Three lower bounds compared for a quadratic-plus-quartic potential in two dimensions

(a) A particle in two dimensions has H = −∇² + V with V = r⁴ + 2r² (ħ²/2m = 1). E₀ is its lowest energy with angular momentum ℓ = 3. Bound E₀ by a solvable potential, by a factorization and by Temple's inequality.
(b) As in (a), with V = 2r⁴ + 2r².

Bounds are rounded outwards (lower ones down, upper ones up). Gaps, percentages and ratios of misses come from the rounded numbers as printed.

(a) Writing ψ = r³e^(3iθ)f(r) makes f a radial function in 8 dimensions, with ∇²f = f″ + 7f′/r and weight r⁷.

The harmonic potential V₀ = 49r²/9 has levels eₙ = (7/3)(4n + 8). Since
  V − V₀ + 3 = r⁴ − 31r²/9 + 3 = (r² − 31/18)² + 11/324 ≥ 0
min–max gives E₀ ≥ 56/3 − 3 = 47/3.

For real W(r), integrating ‖f′ + Wf‖² by parts gives H = A†A + U, with A = d/dr + W and U = V + div W − W², where div W = W′ + 7W/r (it is enough to treat f that vanish near r = 0). As A†A ≥ 0, E₀ ≥ inf U, and a number lies under U if the difference can be written with no negative term. With W = br² + ar, U = (1 − b²)r⁴ − 2abr³ + (2 − a²)r² + 9br + 8a, and inf U is largest near a = 2.01 and b = 0.286. For W = r²/4 + 33r/16,
  div W = 9r/4 + 33/2 and W² = r⁴/16 + 33r³/32 + 1089r²/256
  U = 15r⁴/16 − 33r³/32 − 577r²/256 + 9r/4 + 33/2
  U − 16 = (r − 11/8)²(15r²/16 + 99r/64 + 31/7168) + (25/112)(r − 95/64)² ≥ 0
so E₀ ≥ 16.

Let E₁ be the next level in this sector. The harmonic potential V₀ = 25r²/4 has levels eₙ = (5/2)(4n + 8). Since
  V − V₀ + 289/64 = r⁴ − 17r²/4 + 289/64 = (r² − 17/8)² ≥ 0
min–max gives E₁ ≥ 30 − 289/64 = 1631/64 > 25. If E₁ ≥ ρ, then (H − E₀)(H − ρ) ≥ 0, so a state of mean energy η < ρ and variance σ² gives Temple's bounds η − σ²/(ρ − η) ≤ E₀ ≤ η.

For f = (1 + r²/2)φ with φ = e^(−3r²/2), (H − 16)f = (r⁶/2 − 5r⁴/2 + 3r²)φ. Averaging over the normalized φ², ⟨rⁿ⁺²⟩/⟨rⁿ⟩ = (n + 8)/6, so ⟨r²⟩ = 4/3, ⟨r⁴⟩ = 20/9, ⟨r⁶⟩ = 40/9, ⟨r⁸⟩ = 280/27, ⟨r¹⁰⟩ = 2240/81 and ⟨r¹²⟩ = 2240/27. Then
  ‖f‖² = ⟨r⁴/4 + r² + 1⟩ = 5/9 + 4/3 + 1 = 26/9
  (f, (H − 16)f) = ⟨r⁸/4 − 3r⁶/4 − r⁴ + 3r²⟩ = 70/27 − 10/3 − 20/9 + 4 = 28/27
  ‖(H − 16)f‖² = ⟨r¹²/4 − 5r¹⁰/2 + 37r⁸/4 − 15r⁶ + 9r⁴⟩ = 560/27 − 5600/81 + 2590/27 − 200/3 + 20 = 70/81
so η = 16 + (28/27)/(26/9) = 638/39 and σ² = (70/81)/(26/9) − (14/39)² = 259/1521. Thus E₀ ≥ 638/39 − (259/1521)/(25 − 638/39) = 16519/1011 > 16.3392.

So 16.3392 ≤ E₀ ≤ 16.3590, a gap of 0.12% of the height above the bottom of the well. Numerically (uncertified) E₀ ≈ 16.35128. On the same scale the lower bounds 15.6666, 16.0000 and 16.3392 miss it by 4.2%, 2.1% and 0.074%, and the upper by 0.047%. Here Temple's inequality comes 0.35128/0.01208 ≈ 29 times closer than the factorization.

(b) The harmonic potential V₀ = 64r²/9 has levels eₙ = (8/3)(4n + 8). Since
  V − V₀ + 49/15 = 2r⁴ − 46r²/9 + 49/15 = 2(r² − 23/18)² + 1/810 ≥ 0
min–max gives E₀ ≥ 64/3 − 49/15 = 271/15.

With W = br² + ar, U = (2 − b²)r⁴ − 2abr³ + (2 − a²)r² + 9br + 8a, and inf U is largest near a = 2.33 and b = 0.435. For W = 7r²/16 + 19r/8,
  div W = 63r/16 + 19 and W² = 49r⁴/256 + 133r³/64 + 361r²/64
  U = 463r⁴/256 − 133r³/64 − 233r²/64 + 63r/16 + 19
  U − 37/2 = r(r − 4/3)²(463r/256 + 527/192) + (89/192)(r − 814/801)² + 7367/346032 ≥ 0
so E₀ ≥ 37/2 = 18.5.

The harmonic potential V₀ = 9r² has levels eₙ = 3(4n + 8). Since
  V − V₀ + 49/8 = 2r⁴ − 7r² + 49/8 = 2(r² − 7/4)² ≥ 0
min–max gives E₁ ≥ 36 − 49/8 = 239/8.

For f = φ = e^(−3r²/2), (H − 24)f = (2r⁴ − 7r²)φ. Averaging over the normalized φ², ⟨rⁿ⁺²⟩/⟨rⁿ⟩ = (n + 8)/6, so ⟨r²⟩ = 4/3, ⟨r⁴⟩ = 20/9, ⟨r⁶⟩ = 40/9 and ⟨r⁸⟩ = 280/27. Then
  (f, (H − 24)f) = ⟨2r⁴ − 7r²⟩ = 40/9 − 28/3 = −44/9
  ‖(H − 24)f‖² = ⟨4r⁸ − 28r⁶ + 49r⁴⟩ = 1120/27 − 1120/9 + 980/9 = 700/27
so η = 24 − 44/9 = 172/9 and σ² = 700/27 − (44/9)² = 164/81. Thus E₀ ≥ 172/9 − (164/81)/(239/8 − 172/9) = 43996/2325 > 18.923.

So 18.923 ≤ E₀ ≤ 19.112, a gap of 0.99% of the height above the bottom of the well. Numerically (uncertified) E₀ ≈ 19.0368. On the same scale the lower bounds 18.066, 18.500 and 18.923 miss it by 5.1%, 2.8% and 0.60%, and the upper by 0.40%. Here Temple's inequality comes 0.5368/0.1138 ≈ 4.7 times closer than the factorization.